Random springs in a harmonic kagome lattice: the zero-point energy

Atoms of mass 1 on an infinite kagome lattice move in two dimensions. A spring along the unit vector d costs ½K(d·(x_i − x_j))², with K = 2 to first neighbours (2 springs per atom) and K = 1 to second neighbours (2 springs per atom). Independently, with probability 1/5, each spring has its stiffness multiplied by 1/9.
Bound the quantum ground-state energy per atom, e, with ħ = 1.

Bounds and ranges, including those in percent, are rounded outwards (lower ends down, upper ends up). Gaps and other percentages come from the printed bounds.

Let ξ = 1 or 1/9 be the factor on a spring's stiffness, so that ξ_k = ⟨ξᵏ⟩ = 37/45, 65/81, 2917/3645, 5249/6561. With D the force-constant matrix in mass-weighted coordinates, e = ½ tr √D per atom. This is 2.32854 to 2.32877 if every ξ = 1, and 0.77618 to 0.77626 if every ξ = 1/9. It is jointly concave in the ξ's and, as a trace norm, jointly convex in their square roots. By Jensen's inequality, the uniform crystal with ξ = 37/45 gives e ≤ 2.1117, and that with ξ = 169/225 = ⟨√ξ⟩² gives e ≥ 2.0180. The latter is also the energy of two pure domains, up to rounding.

At most μ₀ = 2 modes per atom can have ω > 0. The moments μ_k = tr Dᵏ per atom are sums over closed walks on the springs. Staying on one has the weight K(1/m_i + 1/m_j), and stepping to another at the same atom ±K/m times the cosine of their angle. Using one spring j times brings a factor ξ_j:
μ₁ = 12ξ₁ = 148/15
μ₂ = 40ξ₂ + 54ξ₁² = 138926/2025
μ₃ = 144ξ₃ + 540ξ₁ξ₂ + (297/2)ξ₁³ ≈ 554.0814
μ₄ = 544ξ₄ + 2592ξ₁ξ₃ + (2625/2)ξ₂² + 3383ξ₁²ξ₂ + (121/2)ξ₁⁴ ≈ 4848.913

Now 2e sums ω over the modes, and μ_k sums ω²ᵏ. By Hölder's inequality, e ≤ ½√(μ₀μ₁) ≤ 2.2212 and e ≥ ½√(μ₁³/μ₂) ≥ 1.8708. Polynomials that are nonnegative for ω ≥ 0 and have no odd power beyond ω, summed over the modes, do better:
(ω − 1.5)²(ω − 3)²(ω² + 9ω + 24.75) = ω⁶ − 27ω⁴ + 379.6875ω² − 820.125ω + 501.1875 ≥ 0, so 1640.25e ≤ 501.1875μ₀ + 379.6875μ₁ − 27μ₂ + μ₃, or e ≤ 2.1036.
ω(ω − 2)²(ω − 3)²(31ω³ + 310ω² + 1111ω + 1500) = 31ω⁸ − 842ω⁶ + 8623ω⁴ − 50004ω² + 54000ω ≥ 0, so 108000e ≥ 50004μ₁ − 8623μ₂ + 842μ₃ − 31μ₄, or e ≥ 2.0185.

Such polynomials with n double roots need the moments up to μ_2n, and the best roots are Gauss nodes. The moments are exact, from an expansion in the fluctuations of ξ with the listed number of terms.
n | μ_2n/μ_(2n−1) | terms | e ≥ | e ≤ | gap/upper bound | seconds from n − 1 to n
2 | 8.75 | 2630 | 2.0200 | 2.1033 | 4.0% | 0.01
3 | 9.52 | 31618 | 2.0559 | 2.0876 | 1.5% | 0.1
4 | 9.94 | 375670 | 2.0683 | 2.0832 | 0.72% | 2
In all, 2.0683 ≤ e ≤ 2.0832.

The random mixture lies 2.4% to 3.3% above two pure domains. At other probabilities, with n = 3 or the domains for the lower bound:
probability | μ₁ | μ₂ | e ≥ | e ≤ | excess over domains
0.1 | 164/15 | 80.876 | 2.1872 | 2.2144 | 0.6% to 1.9%
0.25 | 28/3 | 5086/81 | 1.987 | 2.022 | 2.3% to 4.3%
0.5 | 20/3 | 2990/81 | 1.613 | 1.665 | 3.8% to 7.3%
0.75 | 4 | 442/27 | 1.192 | 1.254 | 2.3% to 7.8%
0.9 | 2.4 | 1486/225 | 0.931 (domains) | 0.981 | at most 5.4%